Temple's bound with a proved gap for a 12-site piece of the triangular lattice in the Hubbard model

The sites, with one orbital each, lie on a triangular grid:

     1   2
   3       4   5   6
 7   8   9      10
          11  12

The 15 nearest-neighbour bonds are 1–2, 4–5–6, 7–8–9, 11–12, 1–3, 2–4, 3–7, 3–8, 4–9, 5–10, 6–10, 9–11 and 10–12. The Hamiltonian is H = −t Σ hᵢⱼ + Σ εᵢnᵢ + U Σ nᵢ↑nᵢ↓, where hᵢⱼ = Σσ (c†ᵢσ cⱼσ + h.c.) hops along a bond. Here t = 1 and U = 4, so energies are in units of t. The site energy εᵢ is 2 on sites 6 and 7, and 0 elsewhere.

With five electrons and total spin 3/2, this finite lattice model has 5,148 multiplets, with energies E₀ ≤ E₁ ≤ …. We bound E₀ from both sides, using only products of the Hamiltonian with vectors.

Bounds are rounded outwards: lower ones (including Temple's ρ) down, and upper ones (the mean energies) up. Differences and percentages come from the printed numbers.

Temple's inequality says that a state with mean energy m and variance σ² gives E₀ ≥ m − σ²/(ρ − m), provided that m < ρ ≤ E₁. It follows from ⟨(H − E₀)(H − ρ)⟩ ≥ 0. A Ritz value for E₁ is an upper bound, so it can't serve as ρ. But the repulsion is positive, so no level Eⱼ falls as U grows, and at U = 0 all are known. The one-electron levels are −2.4565, −1.9549, −1.3915, −1.1744, −0.8117, 0.5803, 0.8400, 1.2324, 1.5825, 2.2805, 2.6276 and 2.6456. Listing their occupations from the lowest up, the free quartets begin:

level | occupations | energy
E₀ | 2111 | −9.4338
E₁ | 21101 | −9.0711
E₂ | 1211 | −8.9322
E₃ | 21011 | −8.8540
E₄ | 12101 | −8.5695
E₅ | 1121 | −8.3688

The free E₁ gives ρ = −9.072, but at U = 4 the best trial state has m = −8.4756239, which is above it. So start from E₅ ≥ −8.369 and raise U in steps, with the start and the steps planned from the numerical low spectrum up to the final U. Eⱼ ≥ x means that at most j levels lie below x, so finding i of them in a window under x leaves at most j − i below the window, there and at all larger U. Residuals verify each value to 10⁻⁴ (0.1 s in all, without the planning).

U | known | eigenvalues found below that | conclusion
0.65 | E₅ ≥ −8.369 | −8.3731 | E₄ ≥ −8.374
1.4 | E₄ ≥ −8.374 | −8.3775 | E₃ ≥ −8.378
2.3 | E₃ ≥ −8.378 | −8.3877 | E₂ ≥ −8.388
2.8 | E₂ ≥ −8.388 | −8.3923 | E₁ ≥ −8.393

So ρ = −8.393 is valid at U = 4, whereas such a chain from E₃ or E₄ is estimated to end near −8.88 or −8.60. The trial states are Lanczos vectors grown from the free ground quartet, which has Σ⟨nᵢ↑nᵢ↓⟩ = 2×0.0135 + 2×0.0225 + 2×0.0381 + 2×0.0768 + 2×0.0413 + 2×0.0020 = 0.3884, and so m ≈ −9.4338 + 4×0.3884. The tridiagonal matrix begins with −7.88, −0.82, −2.83, −0.98, −2.31 on its diagonal and 1.95, 2.12, 3.34, 3.17 beside it. Lehmann's bound is Temple's for the vector of the same Krylov space that makes it highest. Widths are shares of the 0.596 that m gains in all.

Lanczos steps | m ≥ E₀ | σ² | ρ − m | Temple | width | Lehmann | width
0 | −7.880 | 3.80 | −0.513 | no bound | – | no bound | –
1 | −8.382 | 0.279 | −0.011 | no bound | – | no bound | –
2 | −8.4376 | 0.1185 | 0.0446 | −11.10 | 447% | −10.47 | 341%
3 | −8.4597 | 0.0413 | 0.0667 | −9.08 | 104% | −8.89 | 72%
4 | −8.4693 | 0.0235 | 0.0763 | −8.78 | 52% | −8.64 | 29%
6 | −8.4748 | 0.00331 | 0.0818 | −8.516 | 6.9% | −8.499 | 4.1%
8 | −8.47545 | 0.000387 | 0.08245 | −8.4802 | 0.80% | −8.4784 | 0.49%
10 | −8.47554 | 0.000087 | 0.08254 | −8.4766 | 0.18% | −8.47609 | 0.092%
12 | −8.47556 | 0.000069 | 0.08256 | −8.47640 | 0.14% | −8.47580 | 0.040%
15 | −8.475608 | 0.000058 | 0.082608 | −8.47632 | 0.12% | −8.47572 | 0.019%
20 | −8.4756239 | 0.0000013 | 0.0826239 | −8.475640 | 0.0027% | −8.475633 | 0.0015%

Taking E₀ ≈ −8.4756239, after four steps the upper bound is off by 0.0063 and Temple's by 0.30. The inequality allows the admixed states to sit at ρ, 0.0826 above E₀, while their typical excitation energy σ²/(m − E₀) is 0.0235/0.0063 ≈ 3.7. The numerical E₁ ≈ −8.235 in place of ρ would narrow Temple's last bracket by a factor of 2.91. Temple's last bound is −8.475640, and Lehmann's best gives −8.475633 ≤ E₀ ≤ −8.4756239. This quartet is nondegenerate, with the next at least 0.0826239 higher.